A waveguide of width 3 with two bulges

x | 0 | 2 | 6 | 7 | 8 | 11 | 17 | 19 | 22
ceiling | 3 | 2 | 3 | 4 | 1 | 0 | 2 | 1 | −2
floor | 0 | 1 | 2 | 0 | −2 | −3 | −4 | −3 | −5

Two hard walls run straight between these heights, and level beyond them. Bound the eigenvalues λₙ of −∇² below the continuum.

Bounds are rounded outwards (lower ones down, upper ones up), and all levels with the potential V are rounded down. Gaps and percentages come from the printed numbers.

The continuum's edge is π²/9 = 1.096623. A cross-section of width w costs at least V = π²/w², so the lowest level of −f″ + Vf is a lower bound. Trial states f(x) times the local transverse ground state instead see W = V + (π²(a² + ab + b²)/3 + (a − b)²/4)/w², where a and b are the floor's and ceiling's slopes. So every level of −f″ + Wf is an upper bound (Born–Huang).

x | w | a, b | Ww²
0 to 2 | 3 to 1 | 1/2, −1/2 | 13π²/12 + 1/4 = 10.94
2 to 6 | 1 | 1/4, 1/4 | 17π²/16 = 10.49
6 to 7 | 1 to 4 | −2, 1 | 2π² + 9/4 = 21.99
7 to 8 | 4 to 3 | −2, −3 | 22π²/3 + 1/4 = 72.63
8 to 11 | 3 | −1/3, −1/3 | 10π²/9 = 10.97
11 to 17 | 3 to 6 | −1/6, 1/3 | 37π²/36 + 1/16 = 10.21
17 to 19 | 6 to 4 | 1/2, −1/2 | 13π²/12 + 1/4 = 10.94
19 to 22 | 4 to 3 | −2/3, −1 | 46π²/27 + 1/36 = 16.84

At the energy edge − κ², the solution that decays on the left starts with f′/f = κ. By Sturm, a level lies lower exactly if f has a node or ends with f′/f < −κ. In unit steps, integrate with each step's least V at κ = 0.81, and with its largest W at κ = 0.71. The integration carries unrounded values.

to x | w there | least V | f′/f | largest W | f′/f
1 | 2 | 1.097 | 0.810 | 2.736 | 1.411
2 | 1 | 2.467 | 1.379 | 10.942 | 3.213
3 | 1 | 9.870 | 3.066 | 10.486 | 3.146
4 | 1 | 9.870 | 3.071 | 10.486 | 3.145
5 | 1 | 9.870 | 3.071 | 10.486 | 3.145
6 | 1 | 9.870 | 3.071 | 10.486 | 3.145
7 | 4 | 0.617 | 0.830 | 21.989 | 4.6
8 | 3 | 0.617 | 0.558 | 8.070 | 2.740
9 | 3 | 1.097 | 0.753 | 1.218 | 0.994
10 | 3 | 1.097 | 0.798 | 1.218 | 0.829
11 | 3 | 1.097 | 0.808 | 1.218 | 0.799
12 | 7/2 | 0.806 | 0.659 | 1.134 | 0.750
13 | 4 | 0.617 | 0.509 | 0.833 | 0.574
14 | 9/2 | 0.487 | 0.370 | 0.638 | 0.395
15 | 5 | 0.395 | 0.235 | 0.504 | 0.216
16 | 11/2 | 0.326 | 0.093 | 0.408 | 0.016
17 | 6 | 0.274 | −0.075 | 0.337 | −0.259
18 | 5 | 0.274 | −0.274 | 0.438 | −0.581
19 | 4 | 0.395 | −0.443 | 0.684 | −1.129
20 | 11/3 | 0.617 | −0.476 | 1.253 | −8.6
21 | 10/3 | 0.734 | −0.367 | 1.516 | node
22 | 3 | 0.888 | 0.036 | 1.871 | –

The first ends above −0.81 with no node, so no level is below 0.4405. The second has a node, so λ₁ ≤ 0.5926. These and finer steps give these levels, where with V only the first is a bound:

step | levels with V | with W
1 | 0.4437, 0.7586, 1.0198 | 0.5857, 1.0098
1/4 | 0.4752, 0.8072, 1.0638 | 0.5375, 0.9392
1/32 | 0.4859, 0.8227, 1.0759 | 0.5256, 0.9209

Cutting off a lead 1.5 widths down with a Robin wall of coefficient κ leaves a tail that costs at least its threshold minus κ². So λₙ is at least the smaller of that and the cut region's n-th level, which finite elements bound by Lehmann–Goerisch. The same functions, with tails that decay at the rate κ, give upper bounds. Binding is the edge minus the upper bound.

n | κ | lower | upper | binding/edge | gap/binding
1 | 0.7621 | 0.515650 | 0.515651 | 53.0% | 0.00017%
2 | 0.4433 | 0.900062 | 0.900064 | 17.9% | 0.0010%

Neumann cuts at x = 0 and 22 leave level 3 at or above 1.253, so exactly two levels lie below the edge. Of the binding energies of the first two, in steps of 1/32, V gives 105% and 139%, and W gives 98% and 89%. The stepped V also has one spurious level.